Classical Heisenberg spins on the Lieb lattice, with J₁, J₂ and J₃

The infinite Lieb lattice consists of the integer points (x, y) with no odd coordinate (type A) or one (type B), with metric R² = x² + y². Each site has a classical unit vector S in three dimensions, and H = Σ J Sᵢ·Sⱼ, counting each pair once, with couplings labelled by symmetry class.

class | R² | example | pairs per site
1 | 1 | (0,0) to (1,0), A–B | 4/3
2 | 2 | (1,0) to (0,1), B–B | 4/3
3 | 4 | (0,0) to (2,0), A–A | 2/3

Bound the ground-state energy per site, E₀, for (J₁, J₂, J₃) = (5, 1, 2), (−10, 4, 3), (−6, 2, 5) and (4, 1, −1).

Decimal bounds are rounded outwards (lower ones down, upper ones up). Gaps come from the printed bounds.

The Luttinger–Tisza method relaxes |S| = 1 on every site to ⟨|S|²⟩ = 1 on average. The energy is then a quadratic form in Fourier modes, so E₀ ≥ min λ(k), where λ is the lowest eigenvalue of Λ = ½ Σ J e^(ik·r), summed over the separations r from one sublattice to another. Here k·r = ux + vy, and the sublattices are those of (0,0), (0,1) and (1,0). The nonzero upper entries are
Λ₁₁ = J₃(cos 2u + cos 2v)
Λ₁₂ = J₁ cos v
Λ₁₃ = J₁ cos u
Λ₂₃ = 2J₂ cos u cos v

Symmetric points of the zone, with some exact eigenvalues, are:
k₁ = (0°, 0°): −2J₂, and two more
k₂ = (90°, 0°): −J₁, 0, J₁
k₃ = (90°, 90°): −2J₃, 0 (×2)

For (5, 1, 2), in terms of each class's mean C = ⟨Sᵢ·Sⱼ⟩, the energy per site is E = (20/3)C₁ + (4/3)C₂ + (4/3)C₃ ≥ −28/3. A squared sum of the spins a, b, c, … of a cluster is never negative, and averaging it over the cluster's symmetry images constrains these means. Brackets give the classes of its pairs. Elaborate squares can do better than simple ones, but are listed only where they match the best bound from λ.
On the right triangle a (0,0), b (1,0), c (0,1) [ab, ac in class 1; bc in 2], ⟨|2a + b + c|²⟩ = 6 + 8C₁ + 2C₂, so L₁ = 3 + 4C₁ + C₂ ≥ 0.
On the sites of L₁, L₂ = ⟨|a + b + c|²⟩ = 3 + 4C₁ + 2C₂ ≥ 0.
On the straight row a (0,0), b (1,0), c (2,0) [ab, bc in 1; ac in 3], L₃ = ⟨|a + b + c|²⟩ = 3 + 4C₁ + 2C₃ ≥ 0. So E + 5 = (2/3)L₁ + (1/3)L₂ + (2/3)L₃ ≥ 0.
In floating point, λ = −4.1414, −5, −4 at the symmetric points. The least found is −5, at k₂. The eigenvector at (90°, 0°) would need |S|² = (3/2, 3/2, 0) on the sublattices.
Lyons and Kaplan fix ⟨|S|²⟩ on each type of site, so a shift of Λ’s diagonal that sums to zero costs unit spins nothing. Adding 59/25 on A and −59/50 on B lifts the least λ to −4.7140, at k₂. A grid of N steps along each reciprocal period misses at most B(2π/N)²/8, where B sums bounds on Λ's second derivatives in those phases. With B = 13/2, the grid N = 8192 (refined only where needed, in interval arithmetic) has the least λ = −4.7140, and so proves E₀ ≥ −4.7141.
Coplanar spins at azimuth k·r + φ on the site at r (one φ for each sublattice), with k = (146.4°, −33.6°), φ = (0°, 180°, 0°), all at polar angle 90° (as whenever none is given), have C = (−0.832921, 0.693758, 0.387516) and E ≤ −4.1111. Coplanar spins with k = (90°, 0°), φ = (0°, 180°, 180°) and polar angles (50.8°, 106.7°, 180°) have C = (−0.7779544, 0.2873605, 0.3994610) and E ≤ −4.2706. Coplanar spins, optimized in the 12-site cell with periods (4,0), (0,4) (directions not listed), have C = (−0.7071, 0, 0) and E ≤ −4.7140. So −4.7141 ≤ E₀ ≤ −4.7140. Relative to the size of the upper bound, the gaps were 98% (bonds), 6.1% (squares) and 0.0021% (Lyons–Kaplan, all from the grid and rounding).

For (−10, 4, 3), E = −(40/3)C₁ + (16/3)C₂ + 2C₃ ≥ −62/3.
On the sites of L₃, L₄ = ⟨|a − b + c|²⟩ = 3 − 4C₁ + 2C₃ ≥ 0.
On the sites of L₁, L₅ = ⟨|b + c − a|²⟩ = 3 − 4C₁ + 2C₂ ≥ 0. So E + 32/3 = L₄ + (7/3)L₅ + (2/3)(1 + C₂) ≥ 0.
Here λ = −8, −10, −6 at the symmetric points. The least found is −10, at k₂. With B = 11, the grids N = 8, 64, 8192 each have the least λ = −10, and so prove E₀ ≥ −10.85, −10.014, −10.0001. The eigenvector at (90°, 0°) would need |S|² = (3/2, 3/2, 0) on the sublattices.
Adding 3 on A and −3/2 on B lifts the least λ to −19/2, at k₁ and k₂. With B = 11, the grid N = 8192 has the least λ = −19/2, and so proves E₀ ≥ −9.5001.
Coplanar spins with k = (0°, 0°), φ = (0°, 51.3°, −51.3°) have C = (0.62524, −0.21814, 1) and E ≤ −7.4999. Coplanar spins with k = (0°, −90°), φ = (0°, 0°, 0°) and polar angles (111.5°, 180°, 65°) have C = (0.527428, −0.422618, 0.134323) and E ≤ −9.0176. Noncoplanar spins, optimized in the 12-site cell with periods (4,0), (0,4) (directions not listed), have C = (0.624986, −0.218784, 0) and E ≤ −9.4999. So −9.5001 ≤ E₀ ≤ −9.4999. The gaps were 118% (bonds), 12% (squares), 5.3% (Luttinger–Tisza) and 0.0021% (Lyons–Kaplan, all from the grid and rounding).

For (−6, 2, 5), E = −8C₁ + (8/3)C₂ + (10/3)C₃ ≥ −14.
On the square a (1,0), b (0,1), c (2,1), d (1,2) [ab, ac, bd, cd in 2; ad, bc in a further class 3″, with R² = 4], ⟨|a + b + c + d|²⟩ = 4 + 8C₂ + 4C₃″, so 1 + 2C₂ + C₃″ ≥ 0. On a (0,0), b (1,0), c (2,0), d (0,1), e (2,1), f (1,2) [ab, ad, bc, ce in 1; bd, be, df, ef in 2; ac in 3; bf, de in 3″; ae, af, cd, cf in a further class 4, with R² = 5], ⟨|3a − 3b + 3c − d − e + f|²⟩ = 30 − 48C₁ + 8C₂ + 18C₃ − 4C₃″, so 15 − 24C₁ + 4C₂ + 9C₃ − 2C₃″ ≥ 0. Adding these two with weights 2 and 1 cancels C₃″ and leaves L₆ = 17 − 24C₁ + 8C₂ + 9C₃ ≥ 0. So E + 6 = (1/3)L₆ + (1/3)(1 + C₃) ≥ 0.
Here λ = −4, −6, −10 at the symmetric points. The least found is −10, at k₃. That is weaker than the bound so far. The eigenvector at (90°, 90°) would need |S|² = (3, 0, 0) on the sublattices.
Adding 4 on A and −2 on B lifts the least λ to −6, at k₁ and k₃.
Coplanar spins with k = (64.6°, 64.6°), φ = (0°, 0°, 0°) have C = (0.42894, 0.18399, −0.63203) and E ≤ −5.0476. Coplanar spins with k = (90°, −90°), φ = (0°, 0°, 0°) and polar angles (90°, 0°, 180°) have C = (0, −1, −1) and E = −6. So E₀ = −6. The gaps were 133% (bonds) and 0 (squares).

For (4, 1, −1), E = (16/3)C₁ + (4/3)C₂ − (2/3)C₃ ≥ −22/3. Better, E + 14/3 = (4/3)L₁ + (2/3)(1 − C₃) ≥ 0.
Here λ = −6, −4, 0 at the symmetric points. The least found is −6, at k₁. That is weaker than the bound so far. The eigenvector at (0°, 0°) would need |S|² = (2, 1/2, 1/2) on the sublattices.
Adding 16/3 on A and −8/3 on B lifts the least λ to −14/3, at k₁.
Collinear spins with k = (0°, 0°), φ = (0°, 180°, 180°) have C = (−1, 1, 1) and E = −14/3. So E₀ = −14/3. The gaps were 57% (bonds) and 0 (squares).